Zero-point energy of ²⁰⁵Tl₂⁺ from local energies

The ²Σ⁺ state of ²⁰⁵Tl₂⁺, not rotating and with electron spin ignored, is modelled in cm⁻¹ on the whole line by

H = −0.08527 d²/dx² + V, V = 7300y² + 2200y⁴, y = 1 − e⁻ˣ < 1.

Here x = 0.72(r − 3.642) for a bond length r in Å, and the reduced mass 102.49 u gives the kinetic coefficient K = 0.08527. V was fitted to CCSD(T)/def2-TZVPP energies from 3.41 to 4.30 Å (rms error 0.3 cm⁻¹ about its unrounded minimum) and made to keep a single well outside that range; the rounded numbers define H.

Enclose the lowest eigenvalue E₀, and test the spectroscopic formulas for ²⁰⁵Tl₂⁺ against it. All claims are about this model, not about experiment.

Bounds, including any figure marked "at least", are rounded outwards (lower ones down, upper ones up). Slacks and percentages come from the printed numbers.

Expanding, V = 7300(x² − x³ + 0.8847x⁴ + …). Perturbation theory then gives levels Y₀₀ + ωₑ(v + ½) − ωₑxₑ(v + ½)², with ωₑ = 2√(0.08527·7300) = 49.8987375, ωₑxₑ = 0.0467233 and Dunham's constant Y₀₀ = 0.0096367.

A Morse curve D(y − η)² has levels (2v + 1)√(KD)(1 − η) − K(v + ½)². With D = 7308 and η = 0, V minus that curve is about −8y² + 2200y⁴, which is at least −0.0073 (lowest at y = 0.043). So

E₀ ≥ √(0.08527·7308) − 0.08527/4 − 0.0073 ≥ 24.9344.

For A = d/dx + W(y), H = K A†A + U with U = V − KW² + K(1 − y)dW/dy, so E₀ ≥ min U. A linear W repeats the Morse comparison. A term wy² in W keeps U bounded below for |w| < √(2200/0.08527) = 161. Take

W = −0.5 + 292.74y,
U ≈ 24.94062 − 7.358y² + 2200y⁴.

U has minima 24.93447 at y = −0.041 and 24.93447 at y = 0.041, so E₀ ≥ 24.9344. That is no real gain over the Morse bound. It is still 0.013 under the best upper bound below, 24.94726798. In an uncertified grid solution the discarded K⟨A†A⟩ accounts for 1.8×10⁻⁵ cm⁻¹, and the rest is the mean of U above the bound.

From above, take φ = exp(−292.5x − 293e⁻ˣ). Integrating by parts, 586⟨yⁿ⁺¹⟩ = (1 − n)⟨yⁿ⟩ + n⟨yⁿ⁻¹⟩, so ⟨y⟩ = 0.001706, ⟨y²⟩ = 0.001706484642, ⟨y³⟩ = 2.912×10⁻⁶ and ⟨y⁴⟩ = 8.726331×10⁻⁶. The kinetic energy is 0.08527·292.5/2, and

E₀ ≤ ⟨H⟩ ≈ 12.47073750 + 12.45733788 + 0.01919793, at most 24.9472734.

The local energy Hφ/φ ≈ 24.96279 − 20.34y² + 2200y⁴ has variance σ² = 0.0010494. Also V ≥ 7300y², which puts E₁ above 74.65. Temple's inequality, E₀ ≥ ⟨H⟩ − σ²/(E₁ − ⟨H⟩), then lowers ⟨H⟩ by 0.0010494/(74.65 − 24.9472734) ≈ 0.00002111, to E₀ ≥ 24.9472521.

Now multiply φ by a polynomial F(y). Any positive ψ gives Barta's bound E₀ ≥ min Hψ/ψ, which is the factorization with W = −ψ′/ψ; a linear program chooses F for it. Temple's bound uses the F of lowest energy (Ritz's). Each slack is the distance below 24.94726798, relative to the Morse correction K/4 = 0.0213.

degree ≤ | Barta | slack | Temple | slack | Ritz (upper) | time
0 | 24.9157 | 148% | 24.9472521 | 0.075% | 24.9472734 | 200 ms
2 | 24.9343 | 61% | 24.947252 | 0.075% | 24.9472730 | 400 ms
4 | 24.9345 | 60% | 24.94726783 | 0.00070% | 24.94726801 | 600 ms
6 | 24.94696 | 1.4% | 24.94726797 | 4.7×10⁻⁵% | 24.94726798 | 700 ms
8 | 24.9472634 | 0.022% | 24.94726797 | 4.7×10⁻⁵% | 24.94726798 | 2.6 s

Barta's certificate for degree ≤ 4 is F = 1 + 0.0003y + 0.13y² + 0.14y³ + 0.03y⁴. Its local energy dips to 24.93451 at y = −0.042 and 24.93459 at y = 0.040, while φ has an rms width of 0.041 in y. Sturm's theorem shows that neither F nor (H − 24.9345)(Fφ)/φ has a root with y ≤ 1.

Barta's bound passes Temple's for φ alone at degree 8. For ²⁰⁵Tl₂⁺ the best enclosure is 24.94726797 ≤ E₀ ≤ 24.94726798 cm⁻¹. Hence ωₑ/2 = 24.94937 is too high by at least 0.0021, ωₑ/2 − ωₑxₑ/4 = 24.93769 is too low by at least 0.0095 and ωₑ/2 − ωₑxₑ/4 + Y₀₀ = 24.9473246 is too high by at least 5.6×10⁻⁵.

Gaps and ratios use the printed bounds unless stated. Intermediate decimals and uncertified values are each rounded from full precision. The final lower bound is the table's at degree 6, and the worked certificates are lower rungs.